Moment hierarchy for the spin-1/2 Heisenberg model on the stacked J₁–J₂ square lattice, J = (0.2, 1, 0.3)

Spins 1/2 sit on the infinite stacked J₁–J₂ square lattice (identical layers directly above each other). Its 3D cell has one site (A), and A(1,0,0) is A shifted by (1,0,0) cells. Each cell's five bonds form three symmetry classes:
class 1, J₁ = 0.2: A–A(1,0,0), A–A(0,1,0) (in a layer, making sheets)
class 2, J₂ = 1: A–A(1,1,0), A–A(1,−1,0) (in a layer, making sheets)
class 3, J₃ = 0.3: A–A(0,0,1) (between layers, making chains)
H = Σ J Sᵢ·Sⱼ counts each bond once, with ħ = 1. Bound the ground-state energy per site, e.

Bounds and proved ranges are rounded outwards (lower ends down, upper ends up), and a tiny safety margin can shift even round values. Gaps and percentages come from the printed numbers.

Let c₁, c₂, c₃ be the means of ⟨S·S⟩ over each class. Then e = 0.4 c₁ + 2c₂ + 0.3 c₃. Squares give a first bound. Their four-spin terms cancel by S×S = iS, and an unbonded pair is given its extreme S·S.
Let S be A's spin, and L₁ the sum over A(1,0,0), A(−1,0,0), A(0,1,0), A(0,−1,0), L₂ the sum over A(1,1,0), A(−1,−1,0), A(1,−1,0), A(−1,1,0) and L₃ the sum over A(0,0,1), A(0,0,−1). For U = −3.27 S − 0.07 L₁ − 0.5 L₂ − 0.13 L₃ + iS×(0.13 L₁ + L₂ + 0.27 L₃) and V = 1.64 + S·(0.13 L₁ + L₂ + 0.27 L₃),
  0 ≤ U†·U + V² = 10.709275 + 1.6993 S·L₁ + 11.09 S·L₂ + 3.3585 S·L₃ + 0.017575 L₁² + 0.265 L₁·L₂ + 0.07085 L₁·L₃ + L₂² + 0.535 L₂·L₃ + 0.071575 L₃².
On average S·L₁ = 4c₁, S·L₂ = 4c₂, S·L₃ = 2c₃, L₁² ≤ 4 + 8c₂, L₁·L₂ ≤ 2 + 8c₁, L₁·L₃ ≤ 2, L₂² ≤ 6, L₂·L₃ ≤ 2 and L₃² ≤ 2, so 8.9172 c₁ + 44.5006 c₂ + 6.717 c₃ ≥ −18.664425.
Multiplying by 0.04494 gives e ≥ −0.83878 + R, with the remainder R = −0.00074 c₁ + 0.00015 c₂ − 0.00187 c₃ (rounded away from zero). Since c₁ ≤ 1/4, c₂ ≥ −3/4 and c₃ ≤ 1/4, R ≥ −0.00077. So e ≥ −0.8396.

Any state bounds e from above. These repeat a unit along the given cell vectors, perhaps with commuting or disjoint gates on top, so that interval arithmetic can evaluate them on the infinite lattice.
optimized unit | repeated by | e ≤
two unentangled spins | (1,0,0) (0,1,1) (0,1,−1) | −0.575 + 10⁻⁶
two spins with 10 commuting gates exp(−iθSᶻSᶻ), one a bond, in local axes | (1,0,0) (0,1,1) (0,1,−1) | −0.7017
one 12-site cluster | (2,−1,−1) (1,2,0) (1,0,2) | −0.6725
one 14-site cluster joined by three 4-site and one 2-site gate | (2,2,0) (2,−1,−1) (1,0,2) | −0.7056

The matrix ⟨P†Q⟩ over any list of operators is positive semidefinite in every state. A ground state averaged over symmetries keeps its energy, so entries can be equated under translations and 16 point operations, and many vanish or coincide by spin symmetries and time reversal. Optimizing over the remaining entries, or moments, is a semidefinite program, whose dual certificate is verified in interval arithmetic. The list is centred on A, with 1 included, and reach is the sum of an operator's sites' distances from the centre, in bonds. For example, with A, A(1,0,0), A(1,1,0) as sites 0 to 2, the matrix's real part, summed over components, includes
P \ Q | S₀ | S₁ | S₂ | iS₀×S₁ | iS₀×S₂
S₀ | 3/4 | c₁ | c₂ | −c₁ | −c₂
S₁ | c₁ | 3/4 | c₁ | c₁ | 0
S₂ | c₂ | c₁ | 3/4 | 0 | c₂
iS₀×S₁ | −c₁ | c₁ | 0 | 3/8 − (1/2)c₁ | (1/2)c₁
iS₀×S₂ | −c₂ | 0 | c₂ | (1/2)c₁ | 3/8 − (1/2)c₂

rung | operators added (how many) | moments | e ≥ | relative gap to −0.7056 | uncertified c₁, c₂, c₃ | seconds
1 | Sᵢ to reach 1 (11) | 9 | −1.7251 | 144% | 0.00, −0.75, −0.75 | <0.1
2 | Sᵢ to reach 2 (45) | 34 | −1.7251 | 144% | 0.00, −0.75, −0.75 | <0.1
3 | Sᵢ·Sⱼ on bonds to reach 4 (132) | 232 | −1.1032 | 56% | −0.005, −0.49, −0.42 | 0.3
4 | Sᵢ×Sⱼ on bonds to reach 2 (22) | 253 | −0.7978 | 13% | −0.01, −0.36, −0.24 | 0.3
5 | rank-2 SᵢSⱼ on bonds to reach 3 (88) | 478 | −0.7978 | 13% | −0.01, −0.36, −0.24 | 0.6
6 | products of spins two steps apart to reach 2 (201) | 1363 | −0.7688 | 9.0% | −0.01, −0.35, −0.21 | 3
7 | three-spin products to reach 2 (180) | 1363 | −0.7686 | 8.9% | −0.01, −0.35, −0.21 | 4
8 | Sᵢ to reach 3 (119); Sᵢ·Sⱼ on bonds to reach 5 (318); Sᵢ×Sⱼ on bonds to reach 4 (132); rank-2 SᵢSⱼ on bonds to reach 5 (318) | 4272 | −0.7479 | 6.0% | −0.01, −0.34, −0.21 | 71
Rank 2 is the symmetric traceless part of the tensor product, and pairs two steps apart get all three products. Three-spin products live on connected triples, as Sᵢ(Sⱼ·Sₖ) and Sᵢ·(Sⱼ×Sₖ). The levels of a three-arm star require c₂ + 2c₃ ≥ −1.25, but rungs 1, 2 and 3 have −2.25, −2.25 and −1.33. Rung 4 has −0.84.

Starting from rung 7's −0.7686, each group of operators is either dropped or extended by one shell, and the extensions' gains were used to choose rung 8:
operators | e ≥ if dropped | next reach (how many) | moments | e ≥ if extended
Sᵢ | −0.7686 | 3 (119) | 1796 | −0.7545
Sᵢ·Sⱼ on bonds | −0.7688 | 5 (318) | 2092 | −0.7674
Sᵢ×Sⱼ on bonds | −0.7686 | 3 (88) | 1363 | −0.7546
rank-2 SᵢSⱼ on bonds | −0.7686 | 4 (132) | 1683 | −0.7686
products of spins two steps apart | −0.7960 | 3 (465) | 2305 | −0.7680
three-spin products | −0.7688 | not run | – | –
Dropping products of spins two steps apart costs most, 0.0274 or 43% of that rung's gap. Adding Sᵢ·Sⱼ on bonds gained 0.6219 at first, but only 0.0002 of that is lost by dropping them now.

Rung 8 raises the −0.8396 worked out above to −0.7479, with a separate certificate that isn't printed. So −0.7479 ≤ e ≤ −0.7056, which is 0.1306 to 0.1729 below the unentangled state's −0.575. Diagonalizing 12 sites with periods (2,0,−1) (1,2,1) (1,−2,1) gives an uncertified −0.6532, which the upper bound rules out for the infinite lattice. Minimizing and maximizing a mean under rung 7 and e ≤ −0.7056 bounds it too.
symmetry-averaged mean | rung 8, uncertified | best trial state | proved range
c₁ | −0.006 | 0.000 | −0.059 to 0.036
c₂ | −0.342 | −0.326 | −0.362 to −0.295
c₃ | −0.207 | −0.181 | −0.354 to 0.062
S·S on A–A(1,0,1) (2 steps) | 0.001 | not run | −0.051 to 0.048
S·S on A–A(1,1,1) (2 steps) | 0.182 | not run | −0.080 to 0.248
S·S on A–A(2,0,1) (3 steps) | −0.186 | not run | −0.331 to 0.165
S·S on A–A(1,0,2) (3 steps) | 0.001 | not run | not run
S·S on A–A(2,0,2) (4 steps) | 0.184 | not run | not run

At other values of J₃, rung 7 and a state with commuting gates, its repeating unit and angles chosen afresh for each row, give these bounds, beside the rung's uncertified means:
J₃ | e ≥ | e ≤ | relative gap | c₁ | c₂ | c₃ | S·S on A–A(1,0,1)
−0.3 | −0.7681 | −0.6977 | 10% | −0.01 | −0.36 | 0.18 | −0.001
−0.1 | −0.7340 | −0.6588 | 11% | −0.01 | −0.36 | 0.14 | −0.001
0.1 | −0.7331 | −0.6592 | 11% | −0.01 | −0.36 | −0.13 | −0.0003
0.5 | −0.8151 | −0.7490 | 8.8% | −0.01 | −0.34 | −0.25 | 0.001
0.7 | −0.8690 | −0.8007 | 8.5% | −0.01 | −0.33 | −0.28 | 0.001
1.1 | −0.9922 | −0.9153 | 8.4% | −0.01 | −0.31 | −0.33 | 0.003